One electron on the bare nuclei of C₃H₄O (SMILES CC#CO)

The 8 nuclei of C₃H₄O are fixed by this idealized Z-matrix, in bohr and degrees:
C1
C2 C1 2.75
C3 C2 2.25 C1 180
O4 C3 2.5 C2 180
H5 C1 2.05 C2 111
H6 C1 2.05 C2 111 H5 120
H7 C1 2.05 C2 111 H5 −120
H8 O4 1.85 C3 110 H5 −115
One nonrelativistic electron in ℝ³ has H = −½Δ − Σ Zᵢ/rᵢ in atomic units. We enclose the deepest levels of this ion, C₃H₄O²⁹⁺.

Bounds are rounded outwards (lower ones down, upper ones up). Percentages come from the printed numbers.

Near a nucleus Z, the other 7 attract by Φ + U₁ + U₂ + …, where the multipole Uₗ has the angular mean square (Mₗrˡ)²/(2l+1), so M₁ is the field. Its 1s level should be near e = −Z²/2 − Φ. Distances are shown rounded, but all sums use them unrounded.
C1: Φ = 6/2.75 + 6/5 + 8/7.5 + 3×1/2.05 + 1/8.32 ≈ 6.032, so e ≈ −24.032. The fields, 0.79 from C2, 0.24 from C3, 0.24 from H5, 0.24 from H6 and 3 more, combine to M₁ = 0.934; M₂ = 0.250 and M₃ = 0.218.
C2: Φ = 6/2.75 + 6/2.25 + 8/4.75 + 3×1/3.98 + 1/5.66 ≈ 7.464, so e ≈ −25.464. The fields, 1.2 from C3, 0.79 from C1, 0.35 from O4, 0.063 from H5 and 3 more, combine to M₁ = 0.610; M₂ = 0.926 and M₃ = 0.141.
C3: Φ = 6/5 + 6/2.25 + 8/2.5 + 3×1/6.05 + 1/3.58 ≈ 7.842, so e ≈ −25.842. The fields, 1.3 from O4, 1.2 from C2, 0.24 from C1, 0.078 from H8 and 3 more, combine to M₁ = 0.159; M₂ = 1.11 and M₃ = 0.039.
O4: Φ = 6/7.5 + 6/4.75 + 6/2.5 + 3×1/8.45 + 1/1.85 ≈ 5.359, so e ≈ −37.359. The fields, 0.96 from C3, 0.29 from H8, 0.27 from C2, 0.11 from C1 and 3 more, combine to M₁ = 1.30; M₂ = 0.434 and M₃ = 0.217.

Cutting space into disjoint balls and their exterior, with Neumann conditions, lowers every level. For a nucleus alone in a ball of radius d, the slopes of hydrogen's regular s and p solutions at Zd give floors, in units of Z²: O (d = 1.1) has its first two levels above −0.501×64 and −0.151×64; C (d = 0.9) has its first two levels above −0.504×36 and −0.183×36; H (d = 0.6) has no level under −2.557. In C3's ball the others attract by at most Σ Z/(distance − 0.9) ≈ 6/4.1 + 6/1.35 + 8/1.6 + 3×1/5.15 + 1/2.68, which rounds up to 11.9. The exterior's potential is harmonic, so it is lowest on some ball's surface. For each ball, here are that attraction, the floors under its first two levels, and the floor under the potential on its surface.
ball | others | first | second | surface
C1 | 8.7 | −26.9 | −15.3 | −15.4
C2 | 11.0 | −29.2 | −17.6 | −17.7
C3 | 11.9 | −30.1 | −18.5 | −18.6
O4 | 8.7 | −40.8 | −18.4 | −16.0
H8 (the worst H) | 10.8 | −13.4 | – | −12.5
So at most 4 levels lie under ρ = −18.6, set by C3's surface, and the ground energy is at least −40.8, against −450 for the united atom.

With that count, Temple's lower bound lies about σ²/(−18.6 − e) under the energy of a trial function with variance σ². A plain 1s has σ² ≈ M₁²/Z² + 9M₂²/2Z⁴ + 45M₃²/Z⁶. The factor 1 + Σ Uₗ(1/(lZ²) + r/((l+1)Z)), over l ≤ L, cancels those multipoles and gains about 9M₁²/4Z⁴ + 15M₂²/2Z⁶ + 525M₃²/8Z⁸.
C1: σ² ≈ 0.934²/36 + 0.250²/288 + 0.218²/1037 ≈ 0.024, and with every remainder bounded it is at most 0.025, costing 0.025/5.43 = 0.0046. Polarizing gains 0.0015 + 1.0×10⁻⁵ + 1.9×10⁻⁶, and leaves σ² ≤ 0.00042, 9.8×10⁻⁵, 3.6×10⁻⁵ for L = 1, 2, 3.
C2: σ² ≈ 0.610²/36 + 0.926²/288 + 0.141²/1037 ≈ 0.013, and with every remainder bounded it is at most 0.014, costing 0.014/6.86 = 0.0020. Polarizing gains 0.00065 + 0.00014 + 7.8×10⁻⁷, and leaves σ² ≤ 0.0033, 8.5×10⁻⁵, 4.7×10⁻⁵ for L = 1, 2, 3.
C3: σ² ≈ 0.159²/36 + 1.11²/288 + 0.039²/1037 ≈ 0.0050, and with every remainder bounded it is at most 0.0052, costing 0.0052/7.24 = 0.00072. Polarizing gains 4.4×10⁻⁵ + 0.00020 + 5.9×10⁻⁸, and leaves σ² ≤ 0.0045, 5.2×10⁻⁵, 4.9×10⁻⁵ for L = 1, 2, 3.
O4: σ² ≈ 1.30²/64 + 0.434²/910 + 0.217²/5825 ≈ 0.027, and with every remainder bounded it is at most 0.027, costing 0.027/18.8 = 0.0014. Polarizing gains 0.00093 + 5.4×10⁻⁶ + 1.8×10⁻⁷, and leaves σ² ≤ 0.00027, 1.9×10⁻⁵, 8.0×10⁻⁶ for L = 1, 2, 3.

Lehmann's method treats the 4 functions together: if (H−λ)(H−ρ) is negative on the span of m of them, m levels lie between λ and ρ. Terms between sites are bounded by Cauchy–Schwarz. This and Ritz's upper bounds take 0.4 s of interval arithmetic. The table has each level's enclosure without polarization, its widths before rounding as L grows, and the best enclosure.
level | near | L=0 | widths at L=1, 2, 3 | best | width/Φ
1 | O4 | [−37.3600, −37.3585] | 1×10⁻⁵, 9×10⁻⁷, 4×10⁻⁷ | [−37.3594949, −37.3594944] | 9×10⁻⁶%
2 | C3 | [−25.84277, −25.84201] | 0.0007, 3×10⁻⁵, 3×10⁻⁵ | [−25.84229, −25.84225] | 0.0005%
3 | C2 | [−25.4661, −25.4640] | 0.0005, 3×10⁻⁵, 2×10⁻⁵ | [−25.46489, −25.46486] | 0.0004%
4 | C1 | [−24.0368, −24.0321] | 8×10⁻⁵, 2×10⁻⁵, 7×10⁻⁶ | [−24.033683, −24.033675] | 0.0001%

The C levels spread over at least 1.80, from C3 up to C1. To more digits C1's e is in [−24.0321430, −24.0321429], so level 4 lies between 0.00153 and 0.00155 below it. The balls' −40.8 was 9.2% too low.